Lowest level of a polyomino of 14 squares with free, hard and attractive walls

· · · A ·
· · B C D
E F G H ·
I J K L M
· · N · ·

In the union of these 14 unit squares, a particle has the energy ∫|∇ψ|² + ∮αψ², so that ∂ψ/∂n + αψ = 0 on the boundary. Here α = −1.5 along the left of EI and the bottom of LM; α = ∞ (hard, ψ = 0) along the top of A and the top of M; and α = 0 (free, or Neumann) on every other wall. Bound the lowest eigenvalue λ, in the continuum, and decide its sign. How does λ respond to a change of one wall?

Bounds are rounded outwards (lower ones down, upper ones up). Gaps come from the printed numbers.

Along a straight run of squares, the energy per unit probability is at least the lowest level of an interval with the same length and end coefficients.

direction | runs | length | α at the ends | level ≥
along x | A, N | 1 | 0, 0 | 0
along x | BCD | 3 | 0, 0 | 0
along x | EFGH | 4 | −1.5, 0 | −2.2501
along x | IJKLM | 5 | −1.5, 0 | −2.2501
along y | ACHL | 4 | −1.5, ∞ | −2.2500
along y | BGKN | 4 | 0, 0 | 0
along y | D | 1 | 0, 0 | 0
along y | EI, FJ | 2 | 0, 0 | 0
along y | M | 1 | −1.5, ∞ | −1.6586

No square's two runs are cheaper than H's, so slicing gives λ ≥ −4.5001.

From above, try a piecewise bilinear ψ with these corner values:

 ·  ·  ·  0  0  ·
 ·  ·  0  0  0  0
19  4  1  0  0  0
19  4  1  0  0  0
19  4  1  0  0  0
 ·  ·  0  0  ·  ·

Summed over A to N, ∫|∇ψ|² = (0 + 4 + 0 + 0 + 1350 + 54 + 6 + 0 + 1350 + 54 + 6 + 0 + 0 + 4)/6 = 1414/3 and ∫ψ² = (0 + 4 + 0 + 0 + 5436 + 252 + 12 + 0 + 5436 + 252 + 12 + 0 + 0 + 4)/36 = 2852/9. The integral of ψ² is 722 where α = −1.5. So λ ≤ −5505/2852 ≤ −1.930.

Hersch's method gives each shared edge its own number p, and adds p∫ψ² over that edge to the energy on one side and −p∫ψ² on the other, which changes nothing in total. Each square then separates into intervals with these Robin coefficients at their ends (α at walls), and λ is at least the lowest square's level. The table gives each interval's two coefficients and its ground state, with rounded constants and coordinates measured within the square, and adds up the exact levels, each rounded down.

square | x ends: ground state | y ends: ground state | level ≥
A | (0, 0): 1 | (−1.656, ∞): sinh(1.50(1−y)) | −2.2454
B | (0, 1.502): cos(0.989x) | (−1.699, 0): cosh(1.80(1−y)) | 0.9774 − 3.2234 = −2.2460
C | (−1.502, 1.357): cosh(1.51(1−x) + 1.5) | (−0.607, 1.656): sin(0.180(1−y) + 0.11) | −2.2797 + 0.0324 = −2.2473
D | (−1.357, 0): cosh(1.50(1−x)) | (0, 0): 1 | −2.2482
E | (−1.5, 1.511): sinh(1.50(1−x) + 2.8) | (0, 0): 1 | −2.2483
F | (−1.511, 1.774): sinh(1.50(1−x) + 1.2) | (−0.002, 0): cosh(0.0447(1−y)) | −2.2451 − 0.0021 = −2.2472
G | (−1.774, 1.344): cosh(1.79(1−x) + 0.98) | (−0.074, 1.699): sin(0.974(1−y) + 0.52) | −3.1975 + 0.9492 = −2.2483
H | (−1.344, 0): cosh(1.49(1−x)) | (−0.399, 0.607): sinh(0.179(1−y) + 0.30) | −2.2152 − 0.0320 = −2.2472
I | (−1.5, 1.51): sinh(1.50(1−x) + 2.8) | (0, 0): 1 | −2.2485
J | (−1.51, 1.725): sinh(1.50(1−x) + 1.3) | (0, 0.002): cos(0.0447y) | −2.2486 + 0.0019 = −2.2467
K | (−1.725, 0.15): cosh(1.81(1−x) + 0.083) | (1.357, 0.074): cos(1.01y − 0.93) | −3.2608 + 1.0124 = −2.2484
L | (−0.15, 0.496): cos(0.493x + 0.30) | (−1.5, 0.399): cosh(1.58(1−y) + 0.26) | 0.2430 − 2.4907 = −2.2477
M | (−0.496, 0): cosh(0.768(1−x)) | (−1.5, ∞): sinh(1.29(1−y)) | −0.5899 − 1.6586 = −2.2485
N | (0, 0): 1 | (0, −1.357): cosh(1.50y) | −2.2482

Hence λ ≥ −2.2485, set by I and M. Subdividing tightens this. Each row below uses the optimal p on its grid for the lower bound, and Rayleigh–Ritz with piecewise biquadratic functions for the upper one. The best trial state's kinetic energy is 2.26. Graded parts grow as 1:3:5:… from both ends.

parts per side | numbers p | functions | lower | upper | gap/kinetic energy | time
1 | 17 | 73 | −2.2483 | −2.2344 | 0.62% | 9 ms
2 equal | 90 | 259 | −2.2479 | −2.2464 | 0.066% | 20 ms
4 graded | 404 | 967 | −2.24763 | −2.24728 | 0.015% | 50 ms
8 graded | 1704 | 3727 | −2.247544 | −2.247487 | 0.0025% | 0.2 s
16 graded | 6992 | 14623 | −2.247519 | −2.247505 | 0.00062% | 1.1 s

The attraction pulls λ below zero, which the bilinear trial state is the first to prove.

With a single wall changed, the same two methods give these enclosures of λ, for seven of the 18 walls.

wall | α | lower | upper
top of M | ∞ → 0 | −2.248 | −2.247
bottom of LM | −1.5 → 0 | −2.248 | −2.247
left of EI | −1.5 → 0 | −1.371 | −1.362
top of A | ∞ → 0 | −2.248 | −2.247
left of N | 0 → ∞ | −2.247 | −2.245
right of H | 0 → ∞ | −2.248 | −2.247
right of A | 0 → ∞ | −2.248 | −2.247